Energy bounds for the spin-1 Ising–XX chain with period-doubling bonds

An infinite chain has spins Sₙ of length 1 (ħ = 1). A bond of type A adds SᶻₙSᶻₙ₊₁ to H, and one of type B adds 0.25 (SˣₙSˣₙ₊₁ + SʸₙSʸₙ₊₁). The letters are those of the infinite word that A → AB, B → AA generates. Bound the ground-state energy per site, e.

Bounds are rounded outwards (lower ones down, upper ones up). Gaps come from the printed bounds.

The word begins ABAAABABABAAABAAABAAABAB. The letter counts transform by [[1, 2], [1, 0]], with leading eigenvalue 2, so A and B have frequencies 2/3 and 1/3. Counting longer words in the substituted ones gives theirs likewise. Share each term equally among the windows of three spins that hold it. H is the sum of the windows' operators, so e is at least the mean of their lowest levels.

bonds | frequency | operator | lowest level
AA | 1/3 | 0.5 Sᶻ₁Sᶻ₂ + 0.5 Sᶻ₂Sᶻ₃ | −1
AB | 1/3 | 0.5 Sᶻ₁Sᶻ₂ + 0.125 (Sˣ₂Sˣ₃ + Sʸ₂Sʸ₃) | −3√2/8 ≈ −0.5303
BA | 1/3 | 0.125 (Sˣ₁Sˣ₂ + Sʸ₁Sʸ₂) + 0.5 Sᶻ₂Sᶻ₃ | −3√2/8 ≈ −0.5303

So e ≥ −0.6869.

On four spins equal shares give −0.6849. Shares may depend on the word, if they still add up along the chain. These optimized and rounded ones do better:

bonds | frequency | operator | lowest level
AAA | 1/6 | Sᶻ₂Sᶻ₃ | −1
AAB | 1/6 | Sᶻ₂Sᶻ₃ + 0.15 (Sˣ₃Sˣ₄ + Sʸ₃Sʸ₄) | −√418/20 ≈ −1.0223
ABA | 1/3 | 0 | 0
BAA | 1/6 | 0.1 (Sˣ₁Sˣ₂ + Sʸ₁Sʸ₂) + Sᶻ₂Sᶻ₃ | −√102/10 ≈ −1.0100
BAB | 1/6 | 0.1 (Sˣ₁Sˣ₂ + Sʸ₁Sʸ₂) + Sᶻ₂Sᶻ₃ + 0.15 (Sˣ₃Sˣ₄ + Sʸ₃Sʸ₄) | −1.0337

So e ≥ −0.6777.

On five spins equal shares give −0.6821. These optimized and rounded ones do better:

bonds | frequency | operator | lowest level
AAAB | 1/6 | 0.24 Sᶻ₂Sᶻ₃ + 0.52 Sᶻ₃Sᶻ₄ + 0.07 (Sˣ₄Sˣ₅ + Sʸ₄Sʸ₅) | −0.76934
AABA | 1/6 | 0.26 Sᶻ₁Sᶻ₂ + 0.48 Sᶻ₂Sᶻ₃ + 0.06 (Sˣ₃Sˣ₄ + Sʸ₃Sʸ₄) | −(13 + 3√66)/50 ≈ −0.74744
ABAA | 1/6 | 0.06 (Sˣ₂Sˣ₃ + Sʸ₂Sʸ₃) + 0.48 Sᶻ₃Sᶻ₄ + 0.26 Sᶻ₄Sᶻ₅ | −(13 + 3√66)/50 ≈ −0.74744
ABAB | 1/6 | 0.06 (Sˣ₂Sˣ₃ + Sʸ₂Sʸ₃) + 0.5 Sᶻ₃Sᶻ₄ + 0.07 (Sˣ₄Sˣ₅ + Sʸ₄Sʸ₅) | −0.51781
BAAA | 1/6 | 0.06 (Sˣ₁Sˣ₂ + Sʸ₁Sʸ₂) + 0.52 Sᶻ₂Sᶻ₃ + 0.24 Sᶻ₃Sᶻ₄ | −(12 + √694)/50 ≈ −0.76688
BABA | 1/6 | 0.06 (Sˣ₁Sˣ₂ + Sʸ₁Sʸ₂) + 0.5 Sᶻ₂Sᶻ₃ + 0.06 (Sˣ₃Sˣ₄ + Sʸ₃Sʸ₄) | −0.51500

So e ≥ −0.6774.

From above, cut the chain into blocks in symmetrized ground states, so that cut bonds average to zero. For example, open blocks have ground energies −1.000 for A, −0.354 for B, −3.000 for AAA, −2.061 for AAB, −2.031 for ABA and −1.144 for BAB. Optimized cuts give e ≤ −0.49999 for blocks of up to 2 spins, −0.6690 for 4, −0.6710 for 6, −0.6729 for 8 and −0.6729 for 10. With up to six, the main blocks are AAABA (37% of the spins), ABAAA (37%) and AAA (17%). After 10 substitutions A and B become blocks of 1024 and 1024 spins that tile the chain with the frequencies of A and B. On them, matrix-product states of bond dimension 16 have energies of at most −692.628 and −692.628, so the mean energy over the mean length gives e ≤ −0.67639.

In the optimized lower bounds below, each window may pass to the next any operator on their common spins, which can beat the shares printed above. A gap is the distance to −0.67639, as a fraction of |e| ≈ 0.67639.

spins | words | equal shares | gap | optimized | gap | time
3 | 3 | −0.6869 | 1.6% | −0.6776 | 0.18% | 0.2 s
4 | 5 | −0.6849 | 1.3% | −0.67728 | 0.13% | 0.8 s
5 | 6 | −0.6821 | 0.84% | −0.67707 | 0.10% | 6 s

Hence −0.67707 ≤ e ≤ −0.67639. The lower bound comes from the optimized windows of five spins in this table, by a separate certificate that is not printed.